Density-matrix bounds for the acetaldehyde enolate ion (H₂CCHO⁻) as the C2–O bond stretches, (8e, 8o)

The model geometry is planar Cs, with these bond lengths in Å: C1–C2 1.39; C2–O 1.25; C1–H1 1.09; C1–H2 1.09; C2–H3 1.14. Angles: O–C2–C1 131°, H1–C1–C2 121°, H2–C1–C2 121°, H3–C2–C1 111°. Dihedral: H1–C1–C2–O 0°. From there C2–O is set to r = 1.25, 1.5, 1.8, 2.1, 2.5 and 3.1 Å, the pieces moving rigidly. At each point H is the Coulomb Hamiltonian of 8 electrons in the 8 natural orbitals of a ¹A′ CASSCF/cc-pVDZ solution, with 8 inner orbitals (7 a′, 1 a″) kept full. This finite model is defined by its integrals in double precision, and its lower bounds say nothing about the continuum.

Orbitals at 1.25 Å (Cs labels; main atomic weights):
1 (a′): σ(C2–O); O 2p 57%, C2 2p 28%
2 (a′): σ(C1–H1, C1–H2); H1 1s 33%, C1 2s 26%, C1 2p 25%
3 (a′): σ(C1–H1, C1–H2); C1 2p 49%, H2 1s 34%
4 (a″): mixed π; C1 2p 69%, O 2p 18%
5 (a″): π*(C1–C2, C2–O); C2 2p 43%, C1 2p 26%, non-valence 20%
6 (a′): σ*(C1–H1, C1–H2); C1 2s 28%, H2 1s 27%, H1 1s 23%
7 (a′): σ*(C1–H1, C1–H2); C1 2p 39%, H1 1s 25%, non-valence 14%
8 (a′): σ*(C2–O); C2 2p 31%, O 2p 25%, C2 2s 23%

E(r) is H's lowest singlet eigenvalue, in millihartree (mEh) from −152.300 hartree. The correlation energy will mean its depth below the restricted Hartree–Fock solution of H that is reached from Φ, the closed-shell determinant of these orbitals with most weight in that state. How do the lower bounds hold up along this path, and do MP2 or coupled cluster fall below them?

Energy bounds are rounded outwards (lower ones down, upper ones up), and MP2, CCSD and CCSD(T) energies towards E. The bounds' gaps, and the percentages that follow, come from the printed numbers.

⟨H⟩ is linear in the one- and two-electron density matrices (the moments), so its minimum under conditions that every state obeys is a lower bound, here certified in interval arithmetic. The minimizing moments are called the optimum. With annihilators a, occupations n = a†a and their total N, ⟨B†B⟩ ≥ 0 for any linear combination B of monomials aa (D), a†a† (Q) or a†a (G). For aaa (T1) or a†aa (T2), the three-electron terms cancel in ⟨B†B + BB†⟩ ≥ 0. The moments are spin-invariant, and obey the sum rules ⟨X(N − 8)⟩ = ⟨XS_z⟩ = 0 for X = 1 or a†a.

Full CI gives the trial state Ψ (¹A′), which is numerically exact, so the gaps below are the lower bounds' own slack.
r | natural occupations | weight of Φ | correlation energy | E ≤
1.25 Å | 1.99 1.98 1.98 1.96 0.04 0.02 0.02 0.01 | 0.95 | 77.5 | −77.267
1.5 Å | 1.98 1.98 1.96 1.94 0.06 0.04 0.02 0.02 | 0.93 | 92.9 | −42.131
1.8 Å | 1.98 1.98 1.92 1.90 0.10 0.08 0.02 0.02 | 0.89 | 116 | 15.977
2.1 Å | 1.98 1.98 1.91 1.82 0.18 0.09 0.02 0.02 | 0.85 | 133 | 59.532
2.5 Å | 1.98 1.98 1.90 1.67 0.33 0.10 0.02 0.02 | 0.78 | 154 | 98.749
3.1 Å | 1.98 1.98 1.89 1.37 0.63 0.12 0.02 0.02 | 0.63 | 194 | 127.091

Lower bounds, with each gap as a share of the correlation energy:
r | DQ | DQG | DQG+T1 | DQG+T1+T2
1.25 Å | −330 (326%) | −82.86 (7.2%) | −78.527 (1.6%) | −77.433 (0.21%)
1.5 Å | −464 (454%) | −50.43 (8.9%) | −43.731 (1.7%) | −42.311 (0.19%)
1.8 Å | −588 (521%) | 4.74 (9.7%) | 13.57 (2.1%) | 15.665 (0.27%)
2.1 Å | −603 (498%) | 46.65 (9.7%) | 56.56 (2.2%) | 59.109 (0.32%)
2.5 Å | −585 (444%) | 84.67 (9.1%) | 95.55 (2.1%) | 98.240 (0.33%)
3.1 Å | −547 (347%) | 112.53 (7.5%) | 124.04 (1.6%) | 126.556 (0.28%)
mean seconds | 0.1 | 0.2 | 0.5 | 4.0

Next is the DQG optimum, uncertified. An eigenvalue is the least value of a condition's mean square over B with coefficients of norm 1 (– if above −10⁻⁵).
r | DQG gap | largest difference from Ψ's occupations | T1 eigenvalue | T2 eigenvalue | gap closed by T1
1.25 Å | 5.593 | 0.0055 | −0.0038 | −0.0062 | 77%
1.5 Å | 8.299 | 0.0085 | −0.0062 | −0.010 | 81%
1.8 Å | 11.237 | 0.012 | −0.010 | −0.015 | 79%
2.1 Å | 12.882 | 0.014 | −0.013 | −0.019 | 77%
2.5 Å | 14.079 | 0.015 | −0.016 | −0.024 | 77%
3.1 Å | 14.561 | 0.015 | −0.021 | −0.031 | 79%

At 1.25 Å, Ψ has the leading weights |22220000⟩ 0.955, |22202000⟩ 0.015, |21120110⟩ 0.0057 (digits are occupations of that point's natural orbitals, in order). The DQG optimum violates T1, for example on orbitals 2 [σ(C1–H1, C1–H2)], 4 [mixed π] and 5 [π*(C1–C2, C2–O)]. For B = a₅↑a₄↑a₂↑ (braces are anticommutators), {B†, B} = n₂↑n₄↑n₅↑ + (1−n₂↑)(1−n₄↑)(1−n₅↑) = 1 − n₂↑ − n₄↑ − n₅↑ + n₂↑n₄↑ + n₂↑n₅↑ + n₄↑n₅↑ has the mean 0.0002 in Ψ, but −0.0014 in that optimum. Alone, this inequality gives E ≥ −82.71, closing 2.7% of the gap.

That optimum also violates T2, for example on orbitals 2 [σ(C1–H1, C1–H2)], 4 [mixed π], 5 [π*(C1–C2, C2–O)] and 6 [σ*(C1–H1, C1–H2)]. Take B₁ = a†₆↓a₅↑a₂↑ and B₂ = a†₅↓a₅↑a₄↑.
rounded mean of | Ψ | DQG
{B₁†, B₁} = n₂↑n₅↑(1−n₆↓) + (1−n₂↑)(1−n₅↑)n₆↓ = n₆↓ + n₂↑n₅↑ − n₂↑n₆↓ − n₅↑n₆↓ | 0.0211 | 0.0211
{B₂†, B₂} = n₄↑n₅↑(1−n₅↓) + (1−n₄↑)(1−n₅↑)n₅↓ | 0.0014 | 0.0002
{B₁†, B₂} = −[n₅↑ + (1−n₅↑)]a†₂↑a†₅↓a₆↓a₄↑ = −a†₂↑a†₅↓a₆↓a₄↑ | −0.0045 | −0.0059
In the last column the cross term's size exceeds the Cauchy–Schwarz limit √(0.0211×0.0002) = 0.0021. For B = B₁ + 3B₂, ⟨B†B + BB†⟩ = 0.0211 + 9×0.0002 − 6×0.0059 = −0.0125, against 0.0067 in Ψ. Alone, this 2×2 block gives E ≥ −82.74, closing 2.1% of the gap.

At 3.1 Å, where the DQG gap is largest in mEh, Ψ has the leading weights |22220000⟩ 0.632, |22202000⟩ 0.282, |22020200⟩ 0.029. The DQG optimum violates T2, for example on orbitals 3 [π(C1–C2)], 4 [σ(C2–O)], 5 [σ*(C2–O)] and 6 [π*(C1–C2)]. Take B₁ = a†₄↓a₅↓a₃↑ and B₂ = a†₄↓a₆↓a₄↑.
rounded mean of | Ψ | DQG
{B₁†, B₁} = n₃↑(1−n₄↓)n₅↓ + (1−n₃↑)n₄↓(1−n₅↓) = n₄↓ − n₃↑n₄↓ + n₃↑n₅↓ − n₄↓n₅↓ | 0.321 | 0.319
{B₂†, B₂} = n₄↑(1−n₄↓)n₆↓ + (1−n₄↑)n₄↓(1−n₆↓) | 0.014 | 0.002
{B₁†, B₂} = [(1−n₄↓) + n₄↓]a†₃↑a†₅↓a₆↓a₄↑ = a†₃↑a†₅↓a₆↓a₄↑ | 0.055 | 0.064
In the last column the cross term's size exceeds the Cauchy–Schwarz limit √(0.319×0.002) = 0.025. For B = B₁ − 4B₂, ⟨B†B + BB†⟩ = 0.319 + 16×0.002 − 8×0.064 = −0.161, against 0.105 in Ψ. Alone, this 2×2 block gives E ≥ 112.95, closing 2.9% of the gap.

That optimum also violates T1, for example on orbitals 3 [π(C1–C2)], 4 [σ(C2–O)], 5 [σ*(C2–O)] and 6 [π*(C1–C2)]. Take B₁ = a₅↑a₃↓a₃↑ and B₂ = a₆↑a₄↓a₃↑.
rounded mean of | Ψ | DQG
{B₁†, B₁} = n₃↑n₃↓n₅↑ + (1−n₃↑)(1−n₃↓)(1−n₅↑) = 1 − n₃↑ − n₃↓ − n₅↑ + n₃↑n₃↓ + n₃↑n₅↑ + n₃↓n₅↑ | 0.317 | 0.312
{B₂†, B₂} = n₃↑n₄↓n₆↑ + (1−n₃↑)(1−n₄↓)(1−n₆↑) | 0.013 | 0.004
{B₁†, B₂} = [n₃↑ + (1−n₃↑)]a†₃↓a†₅↑a₆↑a₄↓ = a†₃↓a†₅↑a₆↑a₄↓ | 0.055 | 0.064
In the last column the cross term's size exceeds the Cauchy–Schwarz limit √(0.312×0.004) = 0.035. For B = B₁ − 4B₂, ⟨B†B + BB†⟩ = 0.312 + 16×0.004 − 8×0.064 = −0.136, against 0.085 in Ψ. Alone, this 2×2 block gives E ≥ 112.79, closing 1.8% of the gap.

MP2, CCSD (iterated from the CISD amplitudes) and CCSD(T) are floating-point values for the same H, on the restricted Hartree–Fock solution that Φ relaxes to. A value below a lower bound is marked with the first rung that shows it. A ? means that the printed bounds do not decide. Unmarked values lie above E.
r | HOMO–LUMO gap (hartree) | MP2 | CCSD | CCSD(T)
1.25 Å | 0.72 | −58.7 | −77.00 | −77.127
1.5 Å | 0.66 | −13.5 | −41.91 | −42.024
1.8 Å | 0.63 | 56.5 | 16.32 | 16.100
2.1 Å | 0.56 | 109.1 | 60.20 | 59.660
2.5 Å | 0.41 | 160.4 | 100.15 | 98.38 ?
3.1 Å | 0.27 | 212.1 | 129.2 | 120.3 < DQG+T1
CCSD(T) is below this H's exact energy at 3.1 Å, by at least 126.556 − 120.3 = 6.256 mEh (3.2% of the correlation energy).

One point's lower bound and another's upper bound enclose E(3.1 Å) − E(1.25 Å), which the trial energies put at 204.358.
conditions | at least | at most | width over that
DQG | 112.53 − (−77.267) = 189.797 | 127.091 − (−82.86) = 209.951 | 9.9%
DQG+T1 | 124.04 − (−77.267) = 201.307 | 127.091 − (−78.527) = 205.618 | 2.1%
DQG+T1+T2 | 126.556 − (−77.267) = 203.823 | 127.091 − (−77.433) = 204.524 | 0.34%
DQG proves that 1.25 Å is the lowest of these points in this orbital space, whereas DQ cannot rule out 1.5 Å, 1.8 Å, 2.1 Å, 2.5 Å or 3.1 Å.